Ising model on the triangular bilayer, with J₁, J₁′, J₃ and J₄′

The infinite triangular bilayer consists of the integer points (x, y, z) with z = 0 or 1, with metric R² = x² + xy + y² + z². Each site has a spin σ = ±1, and H = Σ J σᵢσⱼ, counting each pair once, with couplings labelled by symmetry class.

class | R² | example | pairs per site
1 | 1 | (0,0,0) to (1,0,0), Δz = 0 | 3
1′ | 1 | (0,0,0) to (0,0,1), Δz = ±1 | 1/2
3 | 3 | (0,0,0) to (1,1,0) | 3
4′ | 4 | (0,0,0) to (1,1,1), Δz = ±1 | 3

Bound the ground-state energy per site, E₀, for (J₁, J₁′, J₃, J₄′) = (6, 1, 2, −2), (−20, 3, 19, 10), (3, −1, −2, 1), (3, 1, 1, 1) and (3, 2, 1, 1).

With spatial averages C = ⟨σᵢσⱼ⟩, the energy per site is E = 3J₁C₁ + (1/2)J₁′C₁′ + 3J₃C₃ + 3J₄′C₄′. An inequality that holds in every state of a small cluster can be averaged over all the cluster's symmetry images. That makes it a linear constraint on these moments in any configuration, periodic or not. Below, a, b, c, … are the values on a cluster's sites, in order, and brackets give the classes of their pairs. Each step adds a constraint that the last optimum violates, and minimizes E again. The steps were picked from a wider search, with the final certificate known.

For (6, 1, 2, −2), E = 18C₁ + (1/2)C₁′ + 6C₃ − 6C₄′. Term by term, E ≥ −61/2 at the moments (C₁, C₁′, C₃, C₄′) = (−1, −1, −1, 1).
On the equilateral triangle a (0,0,0), b (1,0,0), c (0,1,0) [all pairs in class 1], ⟨(a+b+c)²⟩ = 3 + 6C₁ ≥ 1, as the sum is odd, so L₁ = 1 + 3C₁ ≥ 0. It was −2 at the last optimum; now linear programming gives E ≥ −37/2 at (−1/3, −1, −1, 1).
On the triangle a (0,1,0), b (1,2,0), c (2,0,1) [ab in class 3; ac, bc in 4′], (a+b−c)² ≥ 1 gives L₂ = 1 + C₃ − 2C₄′ ≥ 0. It was −2; now E ≥ −25/2 at (−1/3, −1, −1, 0).
On (2,0,0), (0,1,0), (1,2,0) [all pairs in class 3], (a+b+c)² ≥ 1 gives L₃ = 1 + 3C₃ ≥ 0. It was −2; now E ≥ −21/2 at (−1/3, −1, −1/3, 1/3).
The certificate is E + 21/2 = 6L₁ + 3L₂ + L₃ + (1/2)(1 + C₁′), in which no term is negative. From above, a search of periodic cells suggests σ = −1 only where y + z ≡ 0 mod 2 (4-site cell). Per cell 8 of 12, 2 of 2, 8 of 12 and 4 of 12 pairs are antiparallel, which matches the optimum, so E₀ = −21/2.
Relative to the ordering energy (a uniformly random configuration’s energy minus this one’s), 21/2, the gap went 190%, 76%, 19%, 0, and dropping one constraint reopens it to 114% (L₁), 38% (L₂) or 19% (L₃). For general couplings the multipliers are J₁ on L₁, −3J₄′/2 on L₂, (2J₃ + J₄′)/2 on L₃ and J₁′/2 on (1 + C₁′). Varying J₃ alone, the proof holds for J₃ ≥ 1.

For (−20, 3, 19, 10), E = −60C₁ + (3/2)C₁′ + 57C₃ + 30C₄′. With L₁ to L₃, E ≥ −221/2 at (1, −1, −1/3, −1).
On (0,0,0), (1,0,0), (1,1,0) [ab, bc in 1; ac in 3], (a−b+c)² ≥ 1 gives L₄ = 1 − 2C₁ + C₃ ≥ 0. It was −4/3; now E ≥ −141/2 at (1/3, −1, −1/3, −1).
On the sites of L₂, (a+b+c)² ≥ 1 gives L₅ = 1 + C₃ + 2C₄′ ≥ 0. It was −4/3; now E ≥ −101/2 at (1/3, −1, −1/3, −1/3).
On (0,0,0), (1,1,0), (0,0,1) [ac in 1′; ab in 3; bc in 4′], (a+b+c)² ≥ 1 gives L₆ = 1 + C₁′ + C₃ + C₄′ ≥ 0. It was −2/3; now E ≥ −99/2 at (1/3, −1/3, −1/3, −1/3).
On a (2,−1,0), b (0,0,0), c (1,1,0), d (0,0,1), e (1,1,1) [bd, ce in 1′; ab, ac, bc, de in 3; ad, ae, be, cd in 4′], ⟨(a+b+c+d+e)²⟩ = 5 + 4C₁′ + 8C₃ + 8C₄′ ≥ 1, so L₇ = 1 + C₁′ + 2C₃ + 2C₄′ ≥ 0. It was −2/3; now E ≥ −97/2 at (1/3, 1/3, −1/3, −1/3).
On a (2,−1,0), b (0,0,0), c (1,0,0), d (1,1,0), e (0,0,1), f (1,0,1), g (1,1,1), add these lines, whose means follow the arrows:
  −8(ac + bc + cd) → −24C₁
  3(be + dg) − 2cf → 4C₁′
  8(ab + ad + bd) → 24C₃
  3(ae + ag + bg + de) → 12C₄′
  2(af + bf + df) − 3(ce + cg) → 0, in a further class 2, with R² = 2
Over 2⁷ states the least sum is −16, so L₈ = 4 − 6C₁ + C₁′ + 6C₃ + 3C₄′ ≥ 0. It was −2/3; now E ≥ −95/2 at (1/3, 1, −1/3, −1/3).
The certificate is E + 95/2 = (13/4)L₃ + (51/2)L₄ + (51/4)L₅ + (3/2)L₈. Take σ = −1 only where y ≡ 0, 1 mod 4 (8-site cell). Per cell 8 of 24, 0 of 4, 16 of 24 and 16 of 24 pairs are antiparallel, which matches the optimum, so E₀ = −95/2.
Relative to the ordering energy, 95/2, the gap went 133%, 48%, 6.3%, 4.2%, 2.1%, 0, and dropping one constraint reopens it to 5.6% (L₄), 4.2% (L₅) or 2.1% (L₈). Dropping just L₃ costs nothing. As C₁ = 1/3 + (1/6)L₃ − (1/2)L₄, any configuration within ε of E₀ has 1/3 − (1/51)ε ≤ C₁ ≤ 1/3 + (2/39)ε.

For (3, −1, −2, 1), E = 9C₁ − (1/2)C₁′ − 6C₃ + 3C₄′. With L₁ to L₈, E ≥ −25/2 at (−1/3, 1, 1, −1).
On the sites of L₆, (b+c−a)² ≥ 1 gives L₉ = 1 − C₁′ − C₃ + C₄′ ≥ 0. It was −2; now E ≥ −23/2 at (−1/3, −1, 1, −1).
The certificate is E + 23/2 = 3L₁ + (1/2)L₉ + (11/2)(1 − C₃) + (5/2)(1 + C₄′). Take σ = −1 only at (0,0,0), (0,1,0), (1,0,1), with periods (1,1,0), (−1,2,0) (6-site cell). Per cell 12 of 18, 3 of 3, 0 of 18 and 18 of 18 pairs are antiparallel, which matches the optimum, so E₀ = −23/2.
Relative to the ordering energy, 23/2, the gap went 8.7%, 0, and dropping one constraint reopens it to 52% (L₁) or 8.7% (L₉). The simpler choice of σ = −1 only where y ≡ 0 mod 2 (4-site cell) has moments (−1/3, 1, −1/3, −1/3), so the certificate's nonzero terms are 1 − C₃ = 4/3 and 1 + C₄′ = 2/3, and it lies (11/2)·(4/3) + (5/2)·(2/3) = 9 above the lower bound.

For (3, 1, 1, 1), E = 9C₁ + (1/2)C₁′ + 3C₃ + 3C₄′. With L₁ to L₉, E ≥ −29/6 at (−1/3, 1/3, −1/3, −1/3).
On a (1,−1,0), b (−1,0,0), c (0,0,0), d (0,1,0), e (1,−1,1), f (−1,0,1), g (0,0,1), k (0,1,1), add:
  2(ac + bc + cd + eg + fg + gk) → 12C₁
  2(ae + bf + dk) − 2cg → 4C₁′
  3(ab + ad + bd + ef + ek + fk) → 18C₃
  2(af + ak + be + bk + de + df) → 12C₄′
Over 2⁸ states the least sum is −10, so L₁₀ = 5 + 6C₁ + 2C₁′ + 9C₃ + 6C₄′ ≥ 0. It was −4/3; now E ≥ −9/2 at (−1/3, 0, 0, −1/2).
The certificate is E + 9/2 = (5/2)L₁ + (3/4)L₅ + (1/4)L₁₀. Take σ = −1 only where y ≡ 0 mod 2 (4-site cell). Per cell 8 of 12, 0 of 2, 8 of 12 and 8 of 12 pairs are antiparallel, and the moments are (−1/3, 1, −1/3, −1/3), so E₀ = −9/2.
Relative to the ordering energy, 9/2, the gap went 7.4%, 0, and dropping one constraint reopens it to 111% (L₁), 5.1% (L₅) or 7.4% (L₁₀). The simpler choice of σ = −1 only where z ≡ 0 mod 2 (2-site cell) has moments (1, −1, 1, −1), so the certificate's nonzero terms are L₁ = 4 and L₁₀ = 12, and it lies (5/2)·4 + (1/4)·12 = 13 above the lower bound.

For (3, 2, 1, 1), E = 9C₁ + C₁′ + 3C₃ + 3C₄′. With L₁ to L₁₀, E ≥ −9/2 at (−1/3, 0, 0, −1/2).
On a (1,−1,0), b (2,−1,0), c (0,0,0), d (1,0,0), e (2,0,0), f (−1,1,0), g (0,1,0), k (1,1,0), l (2,1,0), m (−1,2,0), o (0,2,0), p (1,2,0), r (0,0,1), s (1,0,1), t (2,0,1), u (0,1,1), v (1,1,1), w (0,2,1), add:
  5(dg + dk + gk) + 4(cd + cg + de + ek + go + ko) + 2(ad + bd + fg + gm + kl + kp) + ac + be + cf + el + mo + op + su + sv + uv → 60C₁
  2(cr + ds + et + gu + kv + ow) → 12C₁′
  3(ck + do + eg + rv + sw + tu) + 2(ae + ag + bc + bk + cm + df + dl + ep + fo + gp + km + lo) → 42C₃
  3(cv + dw + eu + gt + kr + os) + 2(at + au + br + bv + fs + fw + ls + lw + mr + mv + pt + pu) → 42C₄′
  du + dv + gs + gv + ks + ku − (ar + bt + fr + lt + mw + pw) → 0, in class 2
  ce + co + eo − (rt + rw + tw) → 0, in a further class 4, with R² = 4
Over 2¹⁸ states the least sum is −36, so L₁₁ = 6 + 10C₁ + 2C₁′ + 7C₃ + 7C₄′ ≥ 0. It was −5/6; now E ≥ −38/9 at (−1/3, −5/9, −5/27, −1/27).
The certificate is E + 38/9 = (17/9)L₁ + (1/3)L₇ + (1/3)L₁₁. Take σ = −1 only at (0,0,0), (1,0,0), (1,1,0), (2,1,0), (0,2,0), (0,0,1), (2,0,1), (0,1,1), (1,2,1), with periods (3,0,0), (0,3,0) (18-site cell). Per cell 36 of 54, 7 of 9, 12 of 54 and 48 of 54 pairs are antiparallel, and the moments are (−1/3, −5/9, 5/9, −7/9), so E₀ = −38/9.
Relative to the ordering energy, 38/9, the gap went 6.6%, 0, and dropping one constraint reopens it to 76% (L₁), 1.1% (L₇) or 6.6% (L₁₁). The simpler choice of σ = −1 only at (0,0,0), (0,1,0), (1,0,1), with periods (1,1,0), (−1,2,0) (6-site cell) has moments (−1/3, −1, 1, −1), so the certificate's nonzero term is L₁₁ = 2/3, and it lies (1/3)·(2/3) = 2/9 above the lower bound.

The searches whose results were kept took 2 s.